Proving Temple's hypothesis for ¹A₁, ³B₂ and ¹B₂ in two electrons on three charges 5/4 (isosceles triangle with apex angle 120°, R = 2.5 bohr)

Two electrons move in the continuum around fixed point charges: X(1) and X(3) are each a distance R from X(2), at an angle of 120°, where R = 2.5. In atomic units Ĥ = h₁ + h₂ + 1/r₁₂, with h = −∇²/2 − (5/4)/r_X(1) − (5/4)/r_X(2) − (5/4)/r_X(3). Energies omit the Coulomb energy among the centres, 2·(25/16)/2.5 + (25/16)/4.33 ≈ 1.611. The point group is C2v, with X(1) at (0, 2.17, −0.42), X(2) at (0, 0, 0.83) and X(3) at (0, −2.17, −0.42). In each of the sectors ¹A₁ (totally symmetric), ³B₂ (transforming like y) and ¹B₂, the levels are E₀ ≤ E₁ ≤ …, with each multiplet counted once. How much repulsion must a bound on E₁ keep for Temple's inequality to bound E₀?

Bounds are rounded outwards (lower ones and ρ down, upper ones up). Gaps and widths come from the printed numbers, and the gaps are rounded up.

For a normalized ψ of K symmetrized correlated Gaussians, λ = ⟨Ĥ⟩ is an upper bound and r = (Ĥ − λ)ψ is the residual. If λ < ρ ≤ E₁, then (Ĥ − E₀)(Ĥ − ρ) ≥ 0, which gives Temple's E₀ ≥ λ − ‖r‖²/(ρ − λ). Even with half its kinetic energy, h is certified to stay above −2.8. So with T the electrons' kinetic energy and any s > 0, Ĥ + c ≥ (T + s)/2 for c = 5.6 + s/2. Dividing the product by Ĥ + c discounts the residual's short wavelengths, and gives the weighted bound E₀ ≥ λ − μ(ρ + c)/(ρ − λ) for a certified μ ≥ 2⟨r|(T + s)⁻¹|r⟩. Both norms are rounded up far enough to cover the rounding of λ.

The states of h below −0.345 are counted by the eigenvalues above 1 of its Birman–Schwinger kernel. Expanding that in 1518 Sturmians, with a bound on the rest, shows that eigenvalue number 29 is at most 0.984, so there are only 28: 12×a₁ + 7×b₂ + 6×b₁ + 3×a₂. Gaussian orbitals |i⟩ approximate those, and 3×b₁ + 3×b₂ + 5×a₁ + a₂ more, marked °, allow for correlation. Bounds on their residuals prove h ≥ Σ eᵢ|i⟩⟨i| − 0.345(1 − P), where P projects on all 40. These are the main ones used below, with their radius about the centre of charge, their mean inverse distance from each kind of centre (which shows where they sit) and their e:

orbital | √⟨r²⟩ | ⟨1/r_X(1)⟩ | ⟨1/r_X(2)⟩ | e
1a₁ | 1.65 | 0.50 | 1.06 | −1.8550
1b₂ | 2.40 | 0.78 | 0.43 | −1.5570
2a₁ | 2.33 | 0.68 | 0.74 | −1.3964
3a₁ | 2.7 | 0.40 | 0.43 | −0.9403
2b₂ | 3.2 | 0.38 | 0.42 | −0.7774
3b₂ | 4.6 | 0.31 | 0.28 | −0.6574
4b₂ | 4.1 | 0.35 | 0.29 | −0.5347
10b₂° | 4.9 | 0.51 | 0.34 | −0.1129
17a₁° | 4.3 | 0.39 | 0.97 | −0.0778

Without repulsion a configuration has its bare energy, the sum of its e. A state with an electron outside P is only known to lie above −1.8550 − 0.345 = −2.2000, a ceiling on every bound from these orbitals. Bazley's projection restores part of the repulsion: by Cauchy–Schwarz, 1/r₁₂ is at least the operator that is (Q r₁₂ Q)⁻¹ on a set Q of configurations and 0 elsewhere, so that replacement lowers every level. A bound is set either by an eigenvalue of the matrix inside Q or by something left outside. Q starts from the lowest two configurations. Each later step adds the lowest one outside if that holds the bound down, and otherwise the one that gains most at that step. The first few give a certificate: with their bare energies D on a diagonal and a rounded matrix M ≥ Q r₁₂ Q, completing squares in D + M⁻¹ − x leaves as many negative ones as there are eigenvalues below x. That is done with the exact M⁻¹ and shown rounded, without terms under 0.0005, and rounding M and x can leave it a little below the table's row for the same configurations. The conclusions use each table's last row, and not these short certificates. Each table also shows how far below λ the two bounds on E₀ fall with that ρ, rounded up.

¹A₁ has 17·18/2 (a₁⊗a₁) + 10·11/2 (b₂⊗b₂) + 9·10/2 (b₁⊗b₁) + 4·5/2 (a₂⊗a₂) = 263 configurations. With K = 256 (76 s), λ = −3.1764199, ‖r‖² = 0.0161, s = 1, c = 6.1 and μ = 1.69×10⁻⁶.

added to Q | its bare energy | ρ set by | ρ | ρ − λ | Temple gap | weighted gap
nothing |  | 1a₁ 2a₁ | −3.252 | −0.0755801 | no bound | no bound
(1a₁)² | −1.8550 − 1.8550 = −3.7100 | Q's matrix | −3.219 | −0.0425801 | no bound | no bound
1a₁ 2a₁ | −1.8550 − 1.3964 = −3.2514 | (1b₂)² | −3.114 | 0.0624199 | 0.258 | 0.0000809
(1b₂)² | −1.5570 − 1.5570 = −3.1140 | Q's matrix | −2.834 | 0.3424199 | 0.0471 | 0.0000162
(2a₁)² | −1.3964 − 1.3964 = −2.7928 | Q's matrix | −2.831 | 0.3454199 | 0.0467 | 0.0000160
1b₂ 3b₂ | −1.5570 − 0.6574 = −2.2144 | Q's matrix | −2.828 | 0.3484199 | 0.0463 | 0.0000159
1a₁ 17a₁° | −1.8550 − 0.0778 = −1.9328 | Q's matrix | −2.826 | 0.3504199 | 0.0460 | 0.0000158
all 263 |  | Q's matrix | −2.801 | 0.3754199 | 0.0429 | 0.0000149

In this order it takes two configurations to lift ρ above λ. For the first three, with x = −2.836:

rows of M | rows of M⁻¹, to four decimals | diagonal of D + M⁻¹ − x
2.05  −0.57  0.47 | 0.5298  0.1081  −0.0520 | −0.3442
−0.57  2.37  −0.88 | 0.1081  0.4964  0.1304 | 0.0810
0.47  −0.88  2.96 | −0.0520  0.1304  0.3849 | 0.1069

The quadratic form is about −0.344(v₁ − 0.314v₂ + 0.151v₃)² + 0.115(v₂ + 0.993v₃)² + 0.0015v₃². Outside Q nothing is below 1a₁ 3a₁ at −2.7953, so E₁ ≥ −2.836, against the table's −2.834.

³B₂ has 17·10 (a₁⊗b₂) + 9·4 (b₁⊗a₂) = 206 configurations. With K = 256 (73 s), λ = −3.07449381, ‖r‖² = 0.0131, s = 1, c = 6.1 and μ = 1.01×10⁻⁶.

added to Q | its bare energy | ρ set by | ρ | ρ − λ | Temple gap | weighted gap
nothing |  | 1b₂ 2a₁ | −2.954 | 0.12049381 | 0.109 | 0.00002638
1a₁ 1b₂ | −1.8550 − 1.5570 = −3.4120 | 1b₂ 2a₁ | −2.954 | 0.12049381 | 0.109 | 0.00002638
1b₂ 2a₁ | −1.5570 − 1.3964 = −2.9534 | Q's matrix | −2.675 | 0.39949381 | 0.0328 | 0.00000866
2a₁ 3b₂ | −1.3964 − 0.6574 = −2.0538 | Q's matrix | −2.671 | 0.40349381 | 0.0325 | 0.00000859
2a₁ 2b₂ | −1.3964 − 0.7774 = −2.1738 | Q's matrix | −2.668 | 0.40649381 | 0.0323 | 0.00000853
2a₁ 4b₂ | −1.3964 − 0.5347 = −1.9311 | Q's matrix | −2.666 | 0.40849381 | 0.0321 | 0.00000850
2a₁ 10b₂° | −1.3964 − 0.1129 = −1.5093 | Q's matrix | −2.665 | 0.40949381 | 0.0320 | 0.00000848
all 206 |  | Q's matrix | −2.654 | 0.42049381 | 0.0312 | 0.00000828

Dropping the repulsion already gives ρ > λ. For the first three, with x = −2.672:

rows of M | rows of M⁻¹, to four decimals | diagonal of D + M⁻¹ − x
3.20  −0.70  −0.09 | 0.3263  0.0611  0.0134 | −0.4137
−0.70  3.86  −0.57 | 0.0611  0.2752  0.0339 | −0.0062
−0.09  −0.57  4.79 | 0.0134  0.0339  0.2131 | 0.8313

The quadratic form is about 0.831(v₃ + 0.016v₁ + 0.041v₂)² − 0.414(v₁ − 0.146v₂)² + 0.0012v₂². Outside Q nothing is below 1a₁ 2b₂ at −2.6324, so E₁ ≥ −2.672, against the table's −2.671.

¹B₂ has 17·10 (a₁⊗b₂) + 9·4 (b₁⊗a₂) = 206 configurations. With K = 256 (68 s), λ = −2.9246456, ‖r‖² = 0.0152, s = 1, c = 6.1 and μ = 1.47×10⁻⁶.

added to Q | its bare energy | ρ set by | ρ | ρ − λ | Temple gap | weighted gap
nothing |  | 1b₂ 2a₁ | −2.954 | −0.0293544 | no bound | no bound
1a₁ 1b₂ | −1.8550 − 1.5570 = −3.4120 | 1b₂ 2a₁ | −2.954 | −0.0293544 | no bound | no bound
1b₂ 2a₁ | −1.5570 − 1.3964 = −2.9534 | 1a₁ 2b₂ | −2.633 | 0.2916456 | 0.0522 | 0.0000175
1a₁ 2b₂ | −1.8550 − 0.7774 = −2.6324 | 1a₁ 3b₂ | −2.513 | 0.4116456 | 0.0370 | 0.0000129
1a₁ 3b₂ | −1.8550 − 0.6574 = −2.5124 | 1b₂ 3a₁ | −2.498 | 0.4266456 | 0.0357 | 0.0000125
1b₂ 3a₁ | −1.5570 − 0.9403 = −2.4973 | Q's matrix | −2.433 | 0.4916456 | 0.0310 | 0.0000110
2a₁ 2b₂ | −1.3964 − 0.7774 = −2.1738 | Q's matrix | −2.429 | 0.4956456 | 0.0307 | 0.0000109
all 206 |  | Q's matrix | −2.396 | 0.5286456 | 0.0288 | 0.0000103

In this order it takes two configurations to lift ρ above λ. For the first three, with x = −2.433:

rows of M | rows of M⁻¹, to four decimals | diagonal of D + M⁻¹ − x
2.27  −0.55  0.27 | 0.4721  0.1178  −0.0253 | −0.5069
−0.55  2.12  −0.39 | 0.1178  0.5119  0.0521 | −0.0085
0.27  −0.39  3.22 | −0.0253  0.0521  0.3190 | 0.1196

The quadratic form is about −0.507(v₁ − 0.232v₂ + 0.050v₃)² + 0.121(v₃ + 0.383v₂)² + 0.0012v₂². Outside Q nothing is below 1a₁ 3b₂ at −2.5124, so E₁ ≥ −2.5124.

Below, E₀ is enclosed by λ and the smallest gap. Separate Ritz calculations bound E₁ from above. The width of E₀'s enclosure is given relative to the ionization energy (the ion's ground energy, from a separate trial function, less this level's upper bound: −1.851 + 3.176 = 1.325 for ¹A₁, −1.851 + 3.074 = 1.223 for ³B₂, −1.851 + 2.924 = 1.073 for ¹B₂).

sector | leading configurations of E₀ → E₁ (uncertified) | E₀ | width | E₁ | E₁ − E₀
¹A₁ | (1a₁)² (80%) → (1b₂)² (45%) | [−3.1764348, −3.1764199] | 0.0011% | [−2.801, −2.782] | [0.375, 0.395]
³B₂ | 1a₁ 1b₂ (96%) → 1b₂ 2a₁ (95%) | [−3.07450209, −3.07449381] | 0.00068% | [−2.654, −2.646] | [0.420, 0.429]
¹B₂ | 1a₁ 1b₂ (90%) → 1b₂ 2a₁ (51%) | [−2.9246559, −2.9246456] | 0.00096% | [−2.396, −2.371] | [0.528, 0.554]

The second Ritz value of ψ's Gaussians, −2.361 in ¹B₂, is above E₁ and would be a false ρ. The lowest triplet is ³B₂, as the same methods give ³A₁ ≥ −2.8773, ³B₁ ≥ −2.4769 and ³A₂ ≥ −2.2948.